Delsarte–Yudin bounds for 129 pure states on ℂP⁶ with the frame potential (1 − r²)⁶

N = 129 pure states of a system with 7 levels act as classical particles. Unit vectors x and y have the distance r = √(1 − |⟨x,y⟩|²). The energy E sums (1 − r²)⁶ over all 8256 pairs, and E₀ is its minimum.

Bounds are rounded outwards (lower ones down, upper ones up). Gaps come from the printed bounds.

With t = |⟨x,y⟩|², a pair has f(t) = t⁶. The zonal polynomials of ℂP⁶ are P₁ = (7t − 1)/6, P₂ = (36t² − 16t + 1)/21, P₃ = (165t³ − 135t² + 27t − 1)/56, P₄ = (715t⁴ − 880t³ + 330t² − 40t + 1)/126, … By the addition theorem, each structure factor S_k = 1 + (2/129) Σ_pairs P_k(t) is a sum of squares. For h = Σ c_k P_k,
E = 8320.5 c₀ − 64.5 h(1) + Σ_pairs (f − h) + 64.5 Σ_(k≥1) c_k S_k,
so E₀ ≥ 8320.5 c₀ − 64.5 h(1) if h ≤ f and c₁, c₂, … ≥ 0.

Where should h touch f? The uniform moments are ⟨t^j⟩ = 1/7, 1/28, 1/84, … If S₁ to S_m vanished, a particle's 128 partners would have Σ t^j = 129⟨t^j⟩ − 1 = 122/7, 101/28, 15/28, … up to j = m. Rule m, the Gauss or Radau quadrature for these sums, puts w partners at each root t of a polynomial. As f's derivatives are nonnegative, its Hermite interpolant there is an h ≤ f. Each has c_k ≥ 0, and proves E₀ ≥ 64.5 Σ w f. The last column is the rule's own 1 + Σ w P_(m+1)(t), which no real configuration can make negative. All entries are calculated from the unrounded t and w.
m | polynomial | t (w) | f(t) | lower bound | S_(m+1)
1 | 448t − 61 | 0.136 (128) | 6.373×10⁻⁶ | 0.052 | −2.1
2 | t(488t − 101) | 0 (43.79), 0.207 (84.21) | 0, 7.860×10⁻⁵ | 0.426 | 0.62
At m = 3, 2880t² − 104t − 67 has a root outside (0, 1). Rule 2 has S₄ = 1.6, S₅ = 0.63, S₆ = 1.1, S₇ = 0.97, S₈ = 1.0, and nothing negative up to k = 14, so by duality those degrees add nothing.

For an explicit h of degree 2, round the nodes to 0, 0.2, 0.2 (doubled where h is tangent). Calculated unrounded and shown to 7 decimals, f's divided differences are
order 0: 0, 0.000064, 0.000064
order 1: 0.00032, 0.00192
order 2: 0.008
h = 0.00032t + 0.008t(t − 0.2)
= −0.00128t + 0.008t²
= 0.0001029 + 0.0019505 P₁ + 0.0046667 P₂.
Here f − h = t(t − 0.2)² f⁽³⁾(ξ)/6 ≥ 0, h(1) = 0.00672 and E₀ ≥ 0.42.

The best of 117 numerical descents has, numerically, 129 inequivalent sites, with t from 2×10⁻⁶ to 0.290. Its verified energy gives 0.426 ≤ E₀ ≤ 0.688. Relative to the upper bound, the gap is 92% at degree 1 and 38% at 2.

Of the remaining gap of 0.262, Σ (f − h) supplies 81.2% (all shares are uncertified, and from unrounded values). Here the trial's pairs are assigned to the relaxed optimum's nearest shell in t:
r | partners, relaxed | partners, trial | share of gap
0.891 | 84.2 | 76.5 | 53.9%
1.000 | 43.8 | 51.5 | 27.3%
The S_k supply 18.8%. Forbidding P_k at degree 2 adds the last column to the relative gap. A 0 means zero within the solvers' tolerance.
k | c_k | relaxed S_k | trial S_k | share of gap | loss
1 | 0.00219 | 0 | 0.12 | 6.6% | 62%
2 | 0.00535 | 0 | 0.092 | 12.2% | 54%

No slack term can exceed the gap, so a ground state has every r ≥ 0.44 (by interval bounds on the last f − h; the trial's least is 0.843).